A spin-7 Bose gas with collision energies 7, 2, 0, 6, 3, 1, 7, 9: bounds for all particle numbers

N bosons of spin f = 7 share one spatial mode, so each has 15 states. With n_F the number of pairs of total spin F = 0, 2, 4, 6, 8, 10, 12, 14,
H = 7 n₀ + 2 n₂ + 6 n₆ + 3 n₈ + n₁₀ + 7 n₁₂ + 9 n₁₄.
Bound the ground-state energy E_N for every N, and the energy per pair e = lim 2E_N/N².

Bounds are rounded outwards (lower ones down, upper ones up), and the certificate's constant and x_F terms down. Gaps and percentages come from the printed numbers, and pair fractions are rounded to sum to 1.

The energy per pair is linear in the fractions x_F of pairs with each F, and any condensate bounds it from above. In one Zeeman state the x_F are squared Clebsch–Gordan coefficients, and the energies are about 9 for |7⟩, 8.037 for |6⟩, 5.743 for |5⟩, 5.537 for |4⟩, 5.989 for |3⟩, 5.057 for |2⟩, 5.028 for |1⟩ and 5.332 for |0⟩. The lowest has x = (0, 28/221, 4536/46189, 350/3553, 600/5681, 58212/482885, 1144/7429, 11011/37145). Among all superpositions of two Zeeman states, the following have the two lowest interior minima. The state √p |6⟩ + √(1 − p) |−4⟩ has at most (217/27) p² + 5.5372 (1 − p)² + 3.2973 p(1 − p), which is at most 4.066 at p = 0.378. The state √p |5⟩ + √(1 − p) |−5⟩ has at most 5.7429 p² + 5.7429 (1 − p)² + 4.8939 p(1 − p), which is at most 4.095 at p = 1/2. Varying all 15 amplitudes gives e ≤ 4.018, with x ≈ (0.0387, 0.0311, 0.1123, 0.0078, 0.1656, 0.2913, 0.1646, 0.1886).

For k = 1, …, 14, the rank-k multipole's square, N + 2 Σ R_k(F) n_F with the 6j symbol R_k(F) = 15{7 7 F; 7 7 k}, isn't negative. So G_k = Σ R_k(F) x_F ≥ −1/(N − 1), which tends to 0. Minimizing over the x_F under such conditions bounds e from below. Start from e ≥ 0 at x₄ = 1, and each time impose the violated one that gains most. Only the closest runners-up are named, and bounds come from the unrounded minima.
1. G₆ = (369512 x₀ + 29051 x₂ − 159158 x₄ + 70665 x₆ + 62700 x₈ − 123101 x₁₀ + 147862 x₁₂ + 20449 x₁₄)/369512 is −0.431 there. Imposing G₆ ≥ 0 gives e ≥ 1.691, at x₂ ≈ 0.846 and x₄ ≈ 0.154. In its place, G₁ (which was −0.82) would give 1.160, G₁₂ (which was −0.18) would give 0.858 and G₃ (which was −0.14) would give 0.732.
2. G₁ = (−56 x₀ − 53 x₂ − 46 x₄ − 35 x₆ − 20 x₈ − x₁₀ + 22 x₁₂ + 49 x₁₄)/56 is −0.927 there. Imposing G₁ ≥ 0 gives e ≥ 3.151, at x₈ ≈ 0.272, x₁₀ ≈ 0.460 and x₁₂ ≈ 0.268. In its place, G₅ (which was −0.19) would give 2.195, G₃ (which was −0.61) would give 2.011 and G₁₂ (which was −0.25) would give 1.937.
3. G₂ = (12376 x₀ + 10423 x₂ + 6286 x₄ + 973 x₆ − 3932 x₈ − 6269 x₁₀ − 3302 x₁₂ + 8281 x₁₄)/12376 is −0.391 there. Imposing G₂ ≥ 0 gives e ≥ 3.813, at x₂ ≈ 0.219, x₁₀ ≈ 0.390, x₁₂ ≈ 0.265 and x₁₄ ≈ 0.126. In its place, G₅ (which was −0.016) would give 3.189.
4. G₃ = (−18564 x₀ − 12867 x₂ − 2549 x₄ + 6405 x₆ + 7890 x₈ + 81 x₁₀ − 8567 x₁₂ + 8281 x₁₄)/18564 is −0.216 there. Imposing G₃ ≥ 0 gives e ≥ 3.865, at x₀ ≈ 0.143, x₂ ≈ 0.006, x₈ ≈ 0.106, x₁₀ ≈ 0.521 and x₁₄ ≈ 0.224. In its place, G₁₃ (which was −0.019) would give 3.842.
5. G₅ ≈ −x₀ − 0.2982 x₂ + 0.404 x₄ + 0.1767 x₆ − 0.3576 x₈ + 0.0529 x₁₀ + 0.2112 x₁₂ + 0.1291 x₁₄ is −0.126 there. Imposing G₅ ≥ 0 gives e ≥ 3.938, at x₂ ≈ 0.109, x₄ ≈ 0.064, x₈ ≈ 0.191, x₁₀ ≈ 0.279, x₁₂ ≈ 0.173 and x₁₄ ≈ 0.184. In its place, G₁₃ (which was −0.14) would give 3.890.
All 14 now hold. As Σ x_F = 1,
7 x₀ + 2 x₂ + 6 x₆ + 3 x₈ + x₁₀ + 7 x₁₂ + 9 x₁₄ ≥ 3.9384 + 5.862 G₆ + 3.378 G₁ + 1.954 G₂ + 0.7255 G₃ + 1.159 G₅ + 0.5081 x₀ + 2.443 x₆,
so for every N, 3.9384 N(N − 1) − 13.0785 N ≤ 2E_N ≤ 4.018 N(N − 1). This certificate is rounded.

Unrounded, the best condensate has, for k ≤ 8, G₁ ≈ 5.1×10⁻⁵, G₂ ≈ 0.0047, G₃ ≈ 0.0068, G₄ ≈ 0.16, G₅ ≈ 0.014, G₆ ≈ 0.0016, G₇ ≈ 0.046, G₈ ≈ 0.088. With its energy rounded up to 4.018, the excess of 0.0796 over 3.9384 comes from the certificate's terms (multiplier times value in the unrounded state), led by 0.5081·0.0387 for x₀ (25%), 2.443·0.00779 for x₆ (24%), 1.159·0.0141 for G₅ (21%), 5.862·0.00164 for G₆ (12%) and 1.954·0.00470 for G₂ (12%).

Any q of the bosons have at least the q-particle ground energy, so that energy per pair also bounds e. It can be taken for the plain H, or after subtracting the best multiples of the G_k.
q | levels | e ≥, plain | e ≥, with G_k | gap | time
2 | 8 | 0.000 | 3.938 | 7.9% | 3 ms
3 | 32 | 1.435 | 3.938 | 7.9% | 0.2 s
4 | 126 | 1.953 | 3.938 | 7.9% | 0.6 s
Gaps are shares of 201/40 − 4.018, the gain over the mean pair energy. So 3.938 ≤ e ≤ 4.018. With the energy capped at that upper bound, the linear program proves that the optimal condensate has a spin per boson, √(56 G₁), of at most 1.15.

At finite N, the bounds on E_N are:
N | ≥ (same certificate) | ≥ (linear program at this N) | ≤ (diagonalization) | ≤ (condensate)
4 | −2.6 | 4.5 | 11.8 | 24.2
5 | 6.6 | 11.6 | 24.0 | 40.2
6 | 19.8 | 23.3 | 40.6 | 60.3
8 | 57.9 | 61.7 | 87.2 | 112.6